Pairing of 4 active electrons in levels of a ring: quasi-spin bounds

Above three frozen levels, the model keeps three levels (m=±3, m=±4, m=±5) at ε = 0, 7, 16 (in model units), with room for Ω = 2, 2, 2 time-reversed pairs. All 4 electrons are paired (seniority 0). With p_j pairs in level j, and S₊ = Σ S_j₊ creating a pair in any state,
H = 14 p₂ + 32 p₃ − G S₊S₋, G = 2.5.
Bound the lowest energy E in this sector.

Bounds are rounded outwards (lower ones down, upper ones up), and the terms that go into them to the safe side. Gaps come from the printed numbers, unless stated otherwise.

The levels are quasi-spins 1, 1, 1, with S_j₊S_j₋ = p_j(Ω_j − p_j + 1). The Fermi sea p = (2, 0, 0) gives E ≤ 0 − 2.5·(2·1) = −5. The total quasi-spin is ≤ 3, so its Casimir gives S₊S₋ ≤ 2·5 = 10 and E ≥ 0 − 2.5·10 = −25. The state φ that attains 10 fills each level to 1/3, and has energy (1/3)·92 − 25 ≤ 5.67.

Schur complement. The state φ draws 2 of 6 places without replacement, so its energy variance is (2·4/5)·[2440/6 − (92/6)²] ≤ 274.489. Orthogonal to φ the quasi-spin is ≤ 2, so S₊S₋ ≤ 1·4 and H ≥ 0 − 2.5·4 = −10. With φ's energy rounded down, the lower root of (5.666 − E)(−10 − E) = 274.489 gives E ≥ −20.50.

Cooper pairs as bosons. Since p_j ≥ S_j₊S_j₋/Ω_j, Cauchy–Schwarz shows that each pair has at least the energy z, for any z < 0 with G Σ Ω_j/(2ε_j − z) ≤ 1. At z = −7.759 that sum is 2.5·(2/7.759 + 2/21.759 + 2/39.759) < 1, so E ≥ 2·(−7.759) ≥ −15.52.

Barta. No off-diagonal element of H is positive, so E is at least the least local energy Hψ/ψ of any ψ > 0. With the amplitude Π x_j^p_j on each placement of the 2 pairs, Hψ/ψ = Σ 2ε_j p_j − G[2 + (Σ p_j/x_j)(Σ (Ω_j − p_j) x_j)]. For x = 1, 0.357, 0.195, the five lowest of the 6 fillings p and the highest are
(0, 0, 2): 64 − 2.5·(2 + 10.25642·2.714) ≥ −10.59
(2, 0, 0): 0 − 2.5·(2 + 2·1.104) ≥ −10.52
(0, 2, 0): 28 − 2.5·(2 + 5.603·2.39) ≥ −10.48
(0, 1, 1): 46 − 2.5·(2 + 7.9294·2.552) ≥ −9.59
(1, 1, 0): 14 − 2.5·(2 + 3.802·1.747) ≥ −7.61
(1, 0, 1): 32 − 2.5·(2 + 6.1283·1.909) ≥ −2.25
So E ≥ −10.59.

Cauchy–Schwarz. With weights w = 0.487, 0.357, 0.156 of sum 1, S₊S₋ ≤ Σ S_j₊S_j₋/w_j, so H ≥ Σ f_j(p_j) with convex f_j:
f₁ = −(2.5/0.487) p(3 − p), increments −10.27, 0
f₂ = 14 p − (2.5/0.357) p(3 − p), increments −0.01, 14.00
f₃ = 32 p − (2.5/0.156) p(3 − p), increments −0.05, 32.00
The 2 smallest increments end at −0.05 (next: −0.01) and give p = (1, 0, 1), so E ≥ −10.267 + 0 − 0.052 ≥ −10.32.

The projected BCS state (S₁₊ + 0.29 S₂₊ + 0.14 S₃₊)²|0⟩/2! has a squared norm of about 1.43, the t² coefficient of (1 + t)² (1 + 0.0841 t)² (1 + 0.0196 t)². It has ⟨p⟩ ≈ 1.69, 0.250, 0.0600 and, from unrounded values, Σ 2ε_j⟨p_j⟩ ≤ 5.42 and ⟨S₊S₋⟩ ≥ 5.82297, so E ≤ 5.42 − 2.5·5.82297 ≤ −9.137. Barta's least and greatest local energies Hψ/ψ for a converged ψ > 0 (6 components, 10 ms) give −9.177 ≤ E ≤ −9.176, with ⟨p⟩ ≈ 1.69, 0.248, 0.0616. That upper bound is a gain of 4.176 on the sea, of which this projected state misses 0.93%.

The column G = 2.5 gives the gap from each lower bound above to −9.176, as a share of that gain. The other two use their own gains, and retuned, unrounded bounds.
method | G = 0.625 | G = 2.5 | G = 10 | time
Casimir | 2629% | 379% | 49% | <1 ms
Schur | 4887% | 271% | 5.6% | <1 ms
bosons | 12% | 152% | 31% | 40 ms
Barta | 83% | 34% | 1.8% | 20 ms
Cauchy–Schwarz | 0.46% | 27% | 39% | 20 ms